Ground-state phase diagram of the Ising model on the rectangular lattice

The infinite rectangular lattice consists of the integer points (x, y), with metric R² = x² + 2y². Each site has a spin σ = ±1, and H = Σ J σᵢσⱼ, counting each pair once, with couplings labelled by symmetry class.

class | R² | example | pairs per site
1 | 1 | (0,0) to (1,0) | 1
2 | 2 | (0,0) to (0,1) | 1
4 | 4 | (0,0) to (2,0) | 1
5 | 6 | (0,0) to (2,1) | 2

Bound the ground-state energy per site, E₀, for all real J₁, J₂, J₄ and J₅.

With spatial averages C = ⟨σᵢσⱼ⟩, the energy per site is E = J₁C₁ + J₂C₂ + J₄C₄ + 2J₅C₅. An inequality that holds in every state of a small cluster can be averaged over all the cluster's symmetry images. That makes it a linear constraint on these moments in any configuration, periodic or not. Below, a, b, c, … are the values on a cluster's sites, in order, and brackets give the classes of their pairs.

On the straight row a (0,0), b (1,0), c (2,0) [ab, bc in class 1; ac in 4], ⟨(a−b+c)²⟩ = 3 − 4C₁ + 2C₄ ≥ 1, as the sum is odd, so L₁ = 1 − 2C₁ + C₄ ≥ 0.
On the right triangle a (0,0), b (2,0), c (0,1) [ac in 2; ab in 4; bc in 5], (b+c−a)² ≥ 1 gives L₂ = 1 − C₂ − C₄ + C₅ ≥ 0.
On the sites of L₂, (a+b−c)² ≥ 1 gives L₃ = 1 − C₂ + C₄ − C₅ ≥ 0.
On the sites of L₂, (a−b+c)² ≥ 1 gives L₄ = 1 + C₂ − C₄ − C₅ ≥ 0.
On the sites of L₂, (a+b+c)² ≥ 1 gives L₅ = 1 + C₂ + C₄ + C₅ ≥ 0.
On the sites of L₁, (a+b+c)² ≥ 1 gives L₆ = 1 + 2C₁ + C₄ ≥ 0.

These enclose a polytope with 6 vertices. As E is linear, its least value at a vertex bounds E₀ from below.

vertex | k with Lₖ = 0 | C₁ | C₂ | C₄ | C₅ | E
I | 1, 2, 3, 4 | 1 | 1 | 1 | 1 | J₁ + J₂ + J₄ + 2J₅
II | 1, 2, 4, 5 | 1 | −1 | 1 | −1 | J₁ − J₂ + J₄ − 2J₅
III | 2, 3, 4, 6 | −1 | 1 | 1 | 1 | J₂ + J₄ + 2J₅ − J₁
IV | 2, 4, 5, 6 | −1 | −1 | 1 | −1 | J₄ − J₁ − J₂ − 2J₅
V | 1, 2, 3, 5, 6 | 0 | 1 | −1 | −1 | J₂ − J₄ − 2J₅
VI | 1, 3, 4, 5, 6 | 0 | −1 | −1 | 1 | 2J₅ − J₂ − J₄

Periodic structures realize these:
I: σ = +1 everywhere.
II: σ = −1 only where y ≡ 0 mod 2 (2-site cell).
III: σ = −1 only where x ≡ 0 mod 2 (2-site cell).
IV: σ = −1 only where x + y ≡ 0 mod 2 (2-site cell).
V: σ = −1 only where x ≡ 0, 1 mod 4 (4-site cell).
VI: σ = −1 only where x + 2y ≡ 0, 1 mod 4 (4-site cell).

As all 6 are realized, the bound is always exact. A realized vertex is a ground state wherever no adjacent vertex (in brackets) is lower, for example:
IV: J₁ ≥ 0 (II), J₂ + 2J₅ ≥ 0 (III), J₁ + 2J₂ ≥ 2J₄ (V), J₁ + 4J₅ ≥ 2J₄ (VI).
V: J₁ + 2J₄ + 4J₅ ≥ 0 (I), J₁ + 2J₄ ≥ 2J₂ (II), 2J₄ + 4J₅ ≥ J₁ (III), 2J₄ ≥ J₁ + 2J₂ (IV), 2J₅ ≥ J₂ (VI).
VI: J₁ + 2J₂ + 2J₄ ≥ 0 (I), J₁ + 2J₄ ≥ 4J₅ (II), 2J₂ + 2J₄ ≥ J₁ (III), 2J₄ ≥ J₁ + 4J₅ (IV), J₂ ≥ 2J₅ (V).

The last table starts from the box in which each moment has its own range, and admits the Lₖ by cluster size. It counts the region's vertices and those that a structure realizes. The searches whose results were kept took 0.5 s.

inequalities | vertices | realized | relative volume
none | 16 | 4 | 6.00
up to 3 sites | 6 | 6 | 1.00